Bosons at fillings 1, 2 and 20 of graphene's N = 1 Landau level, with bare Coulomb repulsion

Spinless bosons on the infinite plane are confined to graphene's N = 1 Landau level, with ν particles per flux quantum. Lengths are in magnetic lengths. The pair potential is v(r) = 1/r, with transform v̂(k) = 2π/k. The level's form factor is F = 1 − (1/4)x, with x = k². We bound ε, the least interaction energy per particle less the uniform mean field, in this projected model.

Bounds are rounded outwards: lower ones and their terms down, and upper ones (the trial states' energies) up. Gaps and percentages come from the printed numbers.

The guiding centres Rⱼ have a structure factor s = ⟨|Σⱼ exp(ik·Rⱼ)|²⟩/N ≥ 0, averaged over angles and without the mean density's peak. Write x = k² and [f] = ∫s f exp(−x/2) dx. A particle has on average aₘ = 2ν − 2(−1)ᵐ + [Lₘ] ≥ 0 partners of relative angular momentum m, with Laguerre's Lₘ(x). The statistics make aₘ = 0 for odd m. With U = (1 − (1/4)x)²/(2√x), ε = ε₀ + [U]/2, where ε₀ = −½∫U exp(−x/2) dx = −0.4309, rounded down. Since s ≥ 0, any W ≤ U has [W] ≤ [U]. A certificate is a W whose moment the constraints bound from below. Interval arithmetic proves each inequality for all x > 0.

ν = 1.
W = −0.0057L₁ − 0.0055L₃ + 0.0019L₅ + 0.0013L₆ + 0.0006L₇ = −0.0074 + 0.0007x + 0.0346x²/2 − 0.0605x³/6 + 0.05x⁴/24 − 0.0223x⁵/120 + 0.0055x⁶/720 − 0.0006x⁷/5040 ≤ U

x | 0.5 | 1 | 2 | 3.8 | 7 | 11.4 | 19
U | 0.5414 | 0.2812 | 0.0884 | 0.0006 | 0.1063 | 0.5068 | 1.613
W | −0.0039 | 0.0024 | 0.0104 | 0.0006 | 0.0661 | 0.5043 | 1.415

So [W] = 0.02 + 0.0148ν + 0.0013a₆, and ε ≥ −0.4309 + 0.0174 = −0.4135.

ν = 2.
W = −0.0054L₁ − 0.0054L₃ + 0.0017L₅ + 0.0011L₆ + 0.0005L₇ = −0.0075 + 0.003x + 0.0278x²/2 − 0.0511x³/6 + 0.0425x⁴/24 − 0.0188x⁵/120 + 0.0046x⁶/720 − 0.0005x⁷/5040 ≤ U

x | 0.5 | 1 | 2 | 3.8 | 7 | 11.9 | 19.3
U | 0.5414 | 0.2812 | 0.0884 | 0.0006 | 0.1063 | 0.5654 | 1.665
W | −0.0035 | 0.0025 | 0.0097 | 0.0005 | 0.0620 | 0.5601 | 1.410

So [W] = 0.0194 + 0.015ν + 0.0011a₆, and ε ≥ −0.4309 + 0.0247 = −0.4062.

ν = 20.
W = −0.0036L₁ − 0.0044L₃ + 0.0009L₅ = −0.0071 + 0.0123x − 0.0042x²/2 − 0.0046x³/6 + 0.0045x⁴/24 − 0.0009x⁵/120 ≤ U

x | 0.5 | 1 | 2 | 3.9 | 7 | 10 | 13.6
U | 0.5414 | 0.2812 | 0.0884 | 0.0002 | 0.1063 | 0.3558 | 0.7809
W | −0.0016 | 0.0025 | 0.0057 | 0.0001 | 0.0373 | 0.2642 | 0.7682

So [W] = 0.0142 + 0.0142ν, and ε ≥ −0.4309 + 0.1491 = −0.2818.

From above, a condensate with one vortex in each cell of area 2π has ε = νΣU(G²) exp(−G²/2), over nonzero reciprocal vectors. The triangular lattice's first shells, of six each, have G² = 4π/√3 times 1, 3 and 4, where U = 0.1229, 2.114 and 3.632. The table sums all shells, unrounded, and its rectangular lattice is the best of 93 shapes tried.

State | ν = 1 | ν = 2 | ν = 20
triangular vortex lattice | 0.020 | 0.040 | 0.398
square vortex lattice | 0.017 | 0.033 | 0.323
rectangular vortex lattice, sides 1 : √2.75 | 0.009 | 0.017 | 0.170

Optimized lower bounds follow, first from the pair constraints up to a given m, and last with one group of them left out.

Constraints | ν = 1 | ν = 2 | ν = 20 | Time
s ≥ 0 alone | −0.431 | −0.431 | −0.431 | –
m ≤ 1 | −0.431 | −0.431 | −0.431 | 0.04 s
m ≤ 3 | −0.431 | −0.431 | −0.431 | 0.04 s
m ≤ 5 | −0.417 | −0.410 | −0.279 | 0.06 s
m ≤ 7 | −0.414 | −0.406 | −0.266 | 0.06 s
m ≤ 11 | −0.413 | −0.406 | −0.265 | 0.07 s
m ≤ 15 | −0.413 | −0.406 | −0.265 | 0.1 s
m ≤ 19 | −0.413 | −0.406 | −0.265 | 0.1 s
m ≤ 19 without the statistics' zeros | −0.431 | −0.431 | −0.431 | –
m ≤ 19 without aₘ ≥ 0 | −0.416 | −0.409 | −0.276 | –

With gaps relative to |ε₀|:
At ν = 1, −0.413 ≤ ε ≤ 0.009 (98%).
At ν = 2, −0.406 ≤ ε ≤ 0.017 (98%).
At ν = 20, −0.265 ≤ ε ≤ 0.170 (101%).

The first amplitudes at the relaxations' optima are uncertified, and 0 means under 0.0005.

m | 0 | 2 | 4 | 6
pseudopotential Vₘ | 0.706 | 0.376 | 0.252 | 0.205
ν = 1: aₘ with pair constraints | 1.26 | 3.65 | 8.57 | 0
in the best trial state | 2.63 | 3.78 | 6.67 | 0.67
ν = 2: aₘ with pair constraints | 3.90 | 7.35 | 15.67 | 0
in the best trial state | 5.26 | 7.56 | 13.33 | 1.35
ν = 20: aₘ with pair constraints | 51.42 | 73.84 | 141.99 | 0
in the best trial state | 52.64 | 75.57 | 133.31 | 13.46